A particle in a convex octagon

The vertices are A(0, 0), B(6, 0), C(7, 1), D(8, 3), E(8, 6), F(3, 8), G(2, 7) and H(0, 4). Bound the lowest eigenvalue λ of the continuum −∇² with hard walls.

Bounds are rounded outwards (lower ones down, upper ones up), and mean energies are rounded up. Gaps and errors come from the printed bounds.

Each side has a linear function d that vanishes on it, and a point's distance from it is d/|∇d|.

side | function | length | value at (4, 4) | length/distance
AB | d₁ = y | 6 | 4 | 3/2
BC | d₂ = y + 6 − x | √2 | 6 | 1/3
CD | d₃ = y + 13 − 2x | √5 | 9 | 5/9
DE | d₄ = 8 − x | 3 | 4 | 3/4
EF | d₅ = 46 − 2x − 5y | √29 | 18 | 29/18
FG | d₆ = x + 5 − y | √2 | 5 | 2/5
GH | d₇ = 3x + 8 − 2y | √13 | 12 | 13/12
HA | d₈ = x | 4 | 4 | 1

The area is S = 51, the perimeter P = 27.055, and the last column adds up to Q = 7.2333. As 19d₁ + 3d₅ + 2d₇ = 154, the inradius is R ≤ 154/(19 + 3√29 + 2√13) ≤ 3.635. With j = 2.4048255… the first zero of J₀, the classical inequalities for convex regions give:

name | inequality | bound
Hersch | λ ≥ (π/2R)² | 0.1867
Makai | λ ≥ (πP/4S)² | 0.1735
Faber–Krahn | λ ≥ πj²/S | 0.3562
Pólya–Szegő | λ ≤ j²Q/2S | 0.4102
Pólya | λ ≤ (πP/2S)² | 0.6944

Next, |∇ψ|² = (∂yψ)² + (∂xψ)². The longest chords in these directions are 8×(0, 1) (between F and (3, 0)) and 8×(1, 0) (between H and (8, 4)). On a chord t×v, the squared derivative along v costs at least π²/t², so λ ≥ π²(1/64 + 1/64) ≥ 0.3084.

Barta's bound is the infimum of −∇²φ/φ for a positive φ. With φ = d₁^0.9 d₂^0.1 d₃^0.4 d₄^0.6 d₅^0.8 d₆^0.5 d₇^0.3 d₈^0.6 that ratio is

0.09/d₁² + 0.18/d₂² + 1.2/d₃² + 0.24/d₄² + 4.64/d₅² + 0.5/d₆² + 2.73/d₇² + 0.24/d₈² − 0.18/(d₁d₂) − 0.72/(d₁d₃) + 7.2/(d₁d₅) + 0.9/(d₁d₆) + 1.08/(d₁d₇) − 0.24/(d₂d₃) − 0.12/(d₂d₄) + 0.48/(d₂d₅) + 0.2/(d₂d₆) + 0.3/(d₂d₇) + 0.12/(d₂d₈) − 0.96/(d₃d₄) + 0.64/(d₃d₅) + 1.2/(d₃d₆) + 1.92/(d₃d₇) + 0.96/(d₃d₈) − 1.92/(d₄d₅) + 0.6/(d₄d₆) + 1.08/(d₄d₇) + 0.72/(d₄d₈) − 2.4/(d₅d₆) − 1.92/(d₅d₇) + 1.92/(d₅d₈) − 1.5/(d₆d₇) − 0.6/(d₆d₈) − 1.08/(d₇d₈).

Exact Bernstein coefficients on 19 triangles show it to be at least 0.291. At (4.2, 3.8), where d = (3.8, 5.6, 8.4, 3.8, 18.6, 5.4, 13, 4.2), it is 0.2917. This bound is below Faber–Krahn's.

Crouzeix–Raviart elements prove λ₂ ≥ 0.877, so Temple's bound is mean − variance/(0.877 − mean). The trial states are d₁d₂d₃d₄d₅d₆d₇d₈ times a polynomial. The mean energy and variance below belong to the polynomial that is best for Temple, and Rayleigh's upper bound has its own.

degree | terms | mean | variance | Temple | Rayleigh | gap/Rayleigh | time
0 | 1 | 0.4421 | 0.12613 | 0.1520 | 0.4421 | 66% | 6 ms
1 | 3 | 0.4377 | 0.12234 | 0.1592 | 0.4370 | 64% | 7 ms
2 | 6 | 0.4133 | 0.1052 | 0.1864 | 0.3947 | 53% | 8 ms
4 | 15 | 0.41602 | 0.0925 | 0.2153 | 0.3818 | 44% | 10 ms
6 | 28 | 0.41541 | 0.08273 | 0.2361 | 0.3771 | 37% | 20 ms
8 | 45 | 0.41531 | 0.07351 | 0.2560 | 0.3753 | 32% | 40 ms

Lehmann–Goerisch with 1156 quintic finite-element functions gives 0.3737778 ≤ λ ≤ 0.3737782. Measured from the latter, Temple's error at degree 8 is about 77 times Rayleigh's. At G, with 168.7°, ψ grows as r^1.07, but these polynomials as r².